Quantum energy of scalar vibrations on the square-centred square–octagon lattice with two types of bond at T = 1/10

The infinite square-centred square–octagon lattice has sites A to E in each cell (r₁,r₂). With a bare letter meaning cell 0, the bonds of type 1 are the translates of A–B, A–C, A–D, B–C, B–E, C–D, C–E and D–E; those of type 2 are the translates of A–E(0,−1) and B–D(−1,0). Each site has one displacement u, with mass 1 on A, B, D, E and 4 on C. Bonds have energy ½κ(u − u′)², with κ = 2 on type 1 and 1 on type 2. With ħ and Boltzmann's constant 1, bound W, the excess of the quantum over the classical mean energy per mode.

Bounds are rounded outwards (lower ones down, upper ones up), and the gaps between them come from the printed numbers.

W is the mean of g = T(y coth y − 1), y = 5√x, over the eigenvalues x = ω² of D, the matrix of force constants with each row divided by the mass of its site. As a sum of 2Tx/(x + ν²) over Matsubara frequencies ν, g(x) has derivatives of alternating sign. The absolute entries of D map the site weights (4, 4, 1, 4, 4) to (50, 50, 10, 50, 50), at most 25/2 times as much, so x ≤ 25/2.

Each of the four sites A, B, D and E has one spring of 2 to mass 4, two springs of 2 to mass 1 and one spring of 1 to mass 1, so Dᵢᵢ = 7 and (D²)ᵢᵢ = 7² + 1 + 2×4 + 1 = 59.
Site C has four springs of 2 to mass 1, so Dᵢᵢ = 2 and (D²)ᵢᵢ = 2² + 4×1 = 8.

For k = 0, 1, …, the moments mₖ = ⟨xᵏ⟩ begin 1, 6, 244/5, 2196/5, 4240, 43056, 2264956/5, 24418368/5. The means of (25/2 − x)xᵏ begin 13/2, 131/5, 854/5, 1250, 9944, 426044/5.

A Gauss, Radau or Lobatto rule replaces the spectrum by a few weighted nodes with the same moments up to order K, fixing none, one or both ends of x's range as nodes. The others are the roots of a polynomial that is orthogonal under the weight which vanishes at those ends. The rule integrates a Hermite interpolant of g, whose remainder has one sign, so rules with a node at 0 give lower bounds and the others upper bounds.
K = 1: Lobatto gives (13/25) g(0) + (12/25) g(25/2), so W ≥ 0.800.
   Gauss gives g(6), so W ≤ 1.125.
K = 2: Radau gives (16/61) g(0) + (45/61) g(122/15), so W ≥ 0.978.
   Radau gives (845/1101) g(262/65) + (256/1101) g(25/2) ≈ 0.694 + 0.388, so W ≤ 1.082.
K = 3: Lobatto gives 0.19848 g(0) + 0.67197 g(854/131) + 0.12955 g(25/2) ≈ 0 + 0.7907 + 0.2161, so W ≥ 1.006.
   Gauss, from the roots of 80x² − 915x + 1586, gives 0.4608 g(2.130) + 0.5392 g(9.307) ≈ 0.290 + 0.769, so W ≤ 1.059.
K = 4: Radau, from the roots of 793x² − 12522x + 43798, gives 0.16814 g(0) + 0.52243 g(5.230) + 0.30943 g(10.56) ≈ 0 + 0.5451 + 0.4718, so W ≥ 1.016.
   Radau, from the roots of 10594x² − 91251x + 89434, gives 0.3106 g(1.128) + 0.5919 g(7.486) + 0.09752 g(25/2) ≈ 0.134 + 0.751 + 0.163, so W ≤ 1.048.
K = 5: Lobatto, from the roots of 44717x² − 587910x + 1699190, gives 0.1544 g(0) + 0.3808 g(4.290) + 0.3963 g(8.857) + 0.06848 g(25/2) ≈ 0 + 0.356 + 0.550 + 0.114, so W ≥ 1.020.
   Gauss, from the roots of 6137x³ − 108938x² + 476552x − 238508, gives 0.2323 g(0.5732) + 0.5327 g(6.147) + 0.2350 g(11.03) ≈ 0.065 + 0.607 + 0.367, so W ≤ 1.039.
K = 6: Radau, from the roots of 119254x³ − 2407629x² + 13851466x − 20692974, gives 0.1305 g(0) + 0.1687 g(2.326) + 0.4937 g(6.658) + 0.20710 g(11.205) ≈ 0 + 0.1118 + 0.5876 + 0.3259, so W ≥ 1.025.
   Radau, from the roots of 5465261x³ − 89245486x² + 357476594x − 146820616, gives 0.2161 g(0.4626) + 0.4861 g(5.726) + 0.2567 g(10.14) + 0.04109 g(25/2) ≈ 0.052 + 0.533 + 0.383 + 0.069, so W ≤ 1.037.

Gaps are relative to the last row's midpoint, W ≈ 1.03, and some odd K are skipped.
K | W ≥ | W ≤ | gap/W
6 | 1.025 | 1.037 | 1.2%
7 | 1.0273 | 1.0350 | 0.75%
8 | 1.0310 | 1.0347 | 0.36%
10 | 1.0332 | 1.0344 | 0.12%
12 | 1.03350 | 1.03404 | 0.052%
14 | 1.03359 | 1.03382 | 0.022%
16 | 1.033715 | 1.033796 | 0.0079%
18 | 1.033743 | 1.033782 | 0.0038%
20 | 1.033748 | 1.033765 | 0.0017%
These rules and 20 exact moments took 0.2 s. The Wigner–Kirkwood series begins 5 − 610/9 + 30500/21 − 6625000/189 ≈ −33663, with growing terms. Over a range of T, K = 8 gives:
T | W ≥ | W ≤
2/5 | 0.772471 | 0.772477
1/5 | 0.94018 | 0.94067
1/10 | 1.0310 | 1.0347
1/20 | 1.0772 | 1.0844
1/40 | 1.1003 | 1.1094

Taking diagonal elements on A alone, with moments 1, 7, 59, 540, 5258, 53616, …, bounds its kinetic energy per coordinate: 0.6331549 ≤ ⟨p²/2m⟩ ≤ 0.6331600, where classically it is 1/20.